One biased qubit and two modes with anisotropic and tilted coupling

With Pauli matrices X, Y, Z and untruncated oscillators a and b, in units of a's quantum,
H = 0.5X + Z + a†a + 1.5b†b + [(0.4X + 0.2iY)a† + h.c.] + (0.4X + 0.2Z)(b + b†).
Bound the ground energy E from below, by sums of squares and by constraints on the ground state's moments.

Bounds are rounded outwards (lower ones down, upper ones up). Gaps and percentages come from the printed numbers, unless stated otherwise.

H is real. A Ritz state with up to 6 quanta gives E ≤ −1.35027803, which is S ≈ 0.232 below the uncoupled level at −1.118. Dropping the squares A†A with A = 0.4X + 0.2iY + a and 1.5A†A with A = (4/15)X + (2/15)Z + b leaves −1/3 + 0.5X + 1.16Z, so E ≥ −1.5966, a gap of 1.1 S.

Any other squares A†A may be dropped too, if what remains acts on the qubit alone. Letting A combine a, a†, b, b† and qubit operators of the same symmetry gives −1.3633, closing 95% of that gap. Further terms in A, the best pair first, with the runners-up in brackets:
Za and Za†: −1.3550, 98% closed (in their place, the pair with Xa would reach about −1.3601 and that with Zb −1.3601).
Xb and Xb†: −1.3533, 99% closed (in their place, the pair with iYa would reach about −1.3537 and that with Xa −1.3543).
Xa and Xa†: −1.35093, 99.7% closed (in their place, the pair with iYb would reach about −1.35181 and that with iYa −1.35294).

Pruned and rounded, such a certificate is H = R + Σ Qᵢⱼvᵢ†vⱼ, with Q positive semidefinite and given by its lower triangle:
v = (X, iY, Z, a, a†, b, b†),
Q = [0.578; −0.5, 0.553; −0.154, 0.25, 0.167; 0.235, 0.017, 0.085, 0.938; 0.165, −0.183, −0.085, 0, 0.062; 0.344, −0.066, 0.232, −0.022, 0.01, 1.491; 0.056, −0.066, −0.032, −0.01, 0.022, 0, 0.009].
Expanding reproduces H's terms with oscillators, here up to adjoints:
Xa: 0.235 + 0.165 = 0.4
iYa: −0.017 − 0.183 = −0.2
Xb: 0.344 + 0.056 = 0.4
Zb: 0.232 − 0.032 = 0.2
a†a: 0.938 + 0.062 = 1
b†b: 1.491 + 0.009 = 1.5
Za: 0.085 − 0.085 = 0
iYb: 0.066 − 0.066 = 0
ab: −0.01 + 0.01 = 0
b†a: −0.022 + 0.022 = 0
What remains is R = −1.369, so E ≥ −1.369. This short version closes 92% of the first gap.

Allowing every A that is linear in the oscillators is the same as minimizing ⟨H⟩ over moments of degree 2 with all ⟨A†A⟩ ≥ 0, and gives −1.35040. An eigenstate also has ⟨[H, O]⟩ = 0, which that optimum violates. Of the most violated cases, these four gain most, with shares from unrounded bounds:
[H, Za] = −0.2X − 0.4iY − iYa − Za + 0.4(Xa² − Xa†a) − 0.8i(Ya² + Ya†a + Yab + Yb†a) has the mean 0.0020. Imposed alone, it closes 1.4% of what is left.
[H, iYa] = 0.2 − 0.4Z + 2Xa − iYa − Za − 0.8(Za² + Za†a + Zab + Zb†a) + 0.4(Xab + Xb†a) has the mean 0.0023. Imposed alone, it closes under 1% of what is left.
[H, Zb] = −0.2 − 0.4iY − iYb − 1.5Zb + 0.4(Xab − Xa†b) − 0.8i(Yab + Ya†b + Yb² + Yb†b) has the mean 0.0012. Imposed alone, it closes under 1% of what is left.
[H, Xb] = −0.4 + 0.2iY − 1.5Xb + 2iYb − 0.4(Zab − Za†b) + 0.4i(Yb² + Yb†b) has the mean 0.0013. Imposed alone, it closes under 1% of what is left.
A ground state has ⟨O†[H, O]⟩ ≥ 0 as well, since O cannot lower its energy. The cases that limit the fourth moments are
O = a²: ⟨0.8Xa†²a + 0.4iYa†²a + 2a†²a²⟩ ≤ 0.
O = ab: ⟨0.4(Xa†b†a + Xa†b†b) + 0.2Za†b†a + 0.2iYa†b†b + 2.5a†b†ab⟩ ≤ 0.
O = b²: ⟨0.8Xb†²b + 0.4Zb†²b + 3b†²b²⟩ ≤ 0.

In the table O runs over the products whose commutator fits the degree, and ⟨Oᵢ†[H, Oⱼ]⟩ is a positive matrix.
constraints | moments | lower bound | gap/S | time
degree 2: squares | 32 | −1.35040 | 5.3e-4 | 10 ms
and [H, O] | 32 | −1.350352 | 3.2e-4 | 10 ms
and O†[H, O] | 32 | −1.350352 | 3.2e-4 | 20 ms
degree 4: squares alone | 145 | −1.35040 | 5.3e-4 | 60 ms
and O†[H, O] for O = a², ab, b² | 145 | −1.3502801 | 8.9e-6 | 60 ms
and [H, O] | 145 | −1.35027888 | 3.7e-6 | 50 ms
and O†[H, O] | 145 | −1.35027805 | 8.6e-8 | 60 ms
Squares of degree 4 alone gain nothing, as their quartic terms cannot cancel. The solver's residuals are bounded with the ground state's ‖aᵏψ‖ ≤ 0.6ᵏ and ‖bᵏψ‖ ≤ 0.4ᵏ, which follow from taking those powers for O. Maximizing ⟨H⟩ under the last row's constraints gives E ≤ −1.3502780 with no trial state.

With ⟨H⟩ held below the Ritz bound, the sixth row encloses these moments of the equal mixture of ground states:
moment | first row's optimum (uncertified) | proved
⟨X⟩ | −0.530 | [−0.5307, −0.5306]
⟨Z⟩ | −0.786 | [−0.7867, −0.7866]
⟨Xa⟩ | −0.242 | [−0.2420, −0.2419]
⟨iYa⟩ | 0.139 | [0.1391, 0.1392]
⟨Xb⟩ | −0.185 | [−0.1852, −0.1851]
⟨Zb⟩ | −0.170 | [−0.1698, −0.1697]
⟨a²⟩ | 0.069 | [0.0689, 0.0690]
⟨a†a⟩ | 0.069 | [0.0687, 0.0688]
⟨b†b⟩ | 0.065 | [0.0654, 0.0655]